Bounds on ground-state correlations in the spinless t–V model on the stub chain at n = 1/2

Spinless fermions move on an infinite one-dimensional lattice with sites A, B and C in each cell. Each cell's bonds, with the far end's cell offset in brackets, are of two types:
  α (backbone): A–B, B–A(1), with t = 1
  β (stubs): A–C, with t = 1.5
Coordination numbers are 3 for A, 2 for B, and 1 for C.

  H = Σ_bonds [−t T_ij + V q_i q_j],

with T_ij = c†_i c_j + h.c. and q_i = n_i − ½. Here V = 4. There are n = 1/2 fermions per site, or 3/2 per cell, and e is the ground-state energy per site. What can be proved about ⟨q(A0) q(C0)⟩ and ⟨T(A0,C0)⟩ and about other local means, in any ground state averaged over the translations and point symmetries of H? Sites are named by position, so B1 is site B of cell 1.

Bounds and proved ranges are rounded outwards (lower ends down, upper ends up), and a tiny safety margin can shift even round values. Percentages and ratios come from the printed numbers.

Averaging also over the particle–hole symmetry changes none of the means bounded here. The state's expectation values (moments) have the given density, and obey four more kinds of constraint. Minimizing and maximizing a mean over all symmetric moments that do so is a semidefinite program, whose dual certifies the range.

Positivity: ⟨O†O⟩ ≥ 0 for every O on one bond, and for all linear combinations of the following. Operators are taken from windows: those of radius 0 to 15, counted in bonds, around the sites A0 B0 C0 A1 B1 C1 A2 C2 hold 8, 10, 12, 16, …, 48 and 52 sites. The largest supplies c_i. That of radius 6 supplies n_i; c†_i c_j; c_i c_j; q_i c_j. Here a pair i, j is a bond. Adjoints are included. Positivity is also imposed for all O on the sites B0 A1 B1 C1 A2 B2 C2. These involve 769 moments and give e ≥ −1.264164.

Energy: a ground state lies below every trial state. Uncorrelated sites, filled at random, have energy 0. A Hartree–Fock state in a quadrupled cell (densities that differ by up to 0.84 on equivalent sites) gives e ≤ −1.111690. Matrix-product states of bond dimension 16, 40 and 100 give e ≤ −1.027559, −1.038183 and −1.045075. Large domains of trial states with densities 1/3 and 2/3 give e ≤ −1.263112. So the moments' energy is held below −1.263112.

Stationarity: ⟨[H, O]⟩ = 0 for every number-conserving O. A search among O of low degree gave 21 independent equations with no new moments, raising the bound to −1.263912. An example follows.
O = q_k c†_i c_j − h.c., with i = A1, j = B1, k = C1, gives after merging equivalent terms
  ⟨T(A1,B1)⟩ + 2⟨q(A1) q(C1)⟩ − 2⟨q(B1) q(C1)⟩ − 1.5⟨q(A1) T(B1,C1)⟩ + ⟨q(C1) T(A1,A2)⟩ − ⟨q(C1) T(B0,B1)⟩ − 4⟨q(C1) q(A2) T(A1,B1)⟩ + 4⟨q(B0) q(C1) T(A1,B1)⟩ = 0.
From the best trial state's unrounded means these terms are about 0.276, −0.454, −0.369, 0.069, 0.017, 0.021, 0.183 and 0.257, which cancel to three decimals. Without stationarity, the moments found at the lowest and highest ⟨q(A0) q(C0)⟩ make it −0.08 and 0.09.

Stability: the state is a ground state of H − μN for some chemical potential μ, so ⟨O†[H − μN, O]⟩ ≥ 0. This is imposed for linear combinations of one-site operators from the window of radius 6. Particle–hole symmetry allows μ = 0, so they may add or remove particles. For Hermitian O it is the sum rule ⟨[O, [H, O]]⟩ ≥ 0:
  O = q(A0) gives 2⟨T(A0,B0)⟩ + 1.5⟨T(A0,C0)⟩ ≥ 0.

The table has the proved ranges as constraints are added, and then as some are weakened again.
constraints | ⟨q(A0) q(C0)⟩ | ⟨T(A0,C0)⟩ | seconds
single bonds and energy | −0.2500 to 0.1373 | −0.8072 to 1.0000 | <0.1
positivity and energy | −0.2307 to −0.2201 | 0.5252 to 0.6030 | 3
+ stationarity | −0.2276 to −0.2253 | 0.5607 to 0.5675 | 3
+ stability | −0.2276 to −0.2253 | 0.5607 to 0.5675 | 3
all four, with the mean-field ceiling −1.111690 | −0.2316 to −0.1367 | 0.3431 to 0.7535 | 2
no energy ceiling | −0.2393 to −0.0634 | −0.0001 to 0.7985 | 2
no energy ceiling and no stability | −0.2473 to 0.2500 | −0.7707 to 0.8030 | 2
For ⟨q(A0) q(C0)⟩, stationarity narrows the range by 78%. With no ceiling it is 76 times as wide, and there stability cuts 65% of the range. For ⟨T(A0,C0)⟩, stationarity narrows the range by 91%. With no ceiling it is 117 times as wide, and there stability cuts 49% of the range.

With all constraints, the proved ranges are these, beside uncertified values.
mean | bonds apart | proved range | best trial state | mean field
⟨T(A0,C0)⟩ | 1 | 0.5607 to 0.5675 | 0.5655 | 0.7343
⟨T(A0,B0)⟩ | 1 | 0.2720 to 0.2814 | 0.2758 | 0.3129
⟨q(A0) q(C0)⟩ | 1 | −0.2276 to −0.2253 | −0.2268 | −0.2110
⟨q(A0) q(B0)⟩ | 1 | −0.1862 to −0.1846 | −0.1853 | −0.0955
⟨q(A0) q(A1)⟩ | 2 | 0.1319 to 0.1359 | 0.1334 | −0.0001
⟨q(B0) q(B1)⟩ | 2 | 0.2049 to 0.2085 | 0.2064 | −0.0004
⟨q(B0) q(C0)⟩ | 2 | 0.1831 to 0.1855 | 0.1843 | 0.0748

The ranges prove, for instance, ⟨T(A0,C0)⟩ > ⟨T(A0,B0)⟩, ⟨q(A0) q(B0)⟩ > ⟨q(A0) q(C0)⟩, ⟨q(B0) q(B1)⟩ > ⟨q(A0) q(A1)⟩ and ⟨q(B0) q(B1)⟩ > ⟨q(B0) q(C0)⟩. They exclude the mean-field value of 7 of these means. The energy itself is known to 0.063% of the 1.263112 gained over the uncorrelated sites: −1.263912 ≤ e ≤ −1.263112.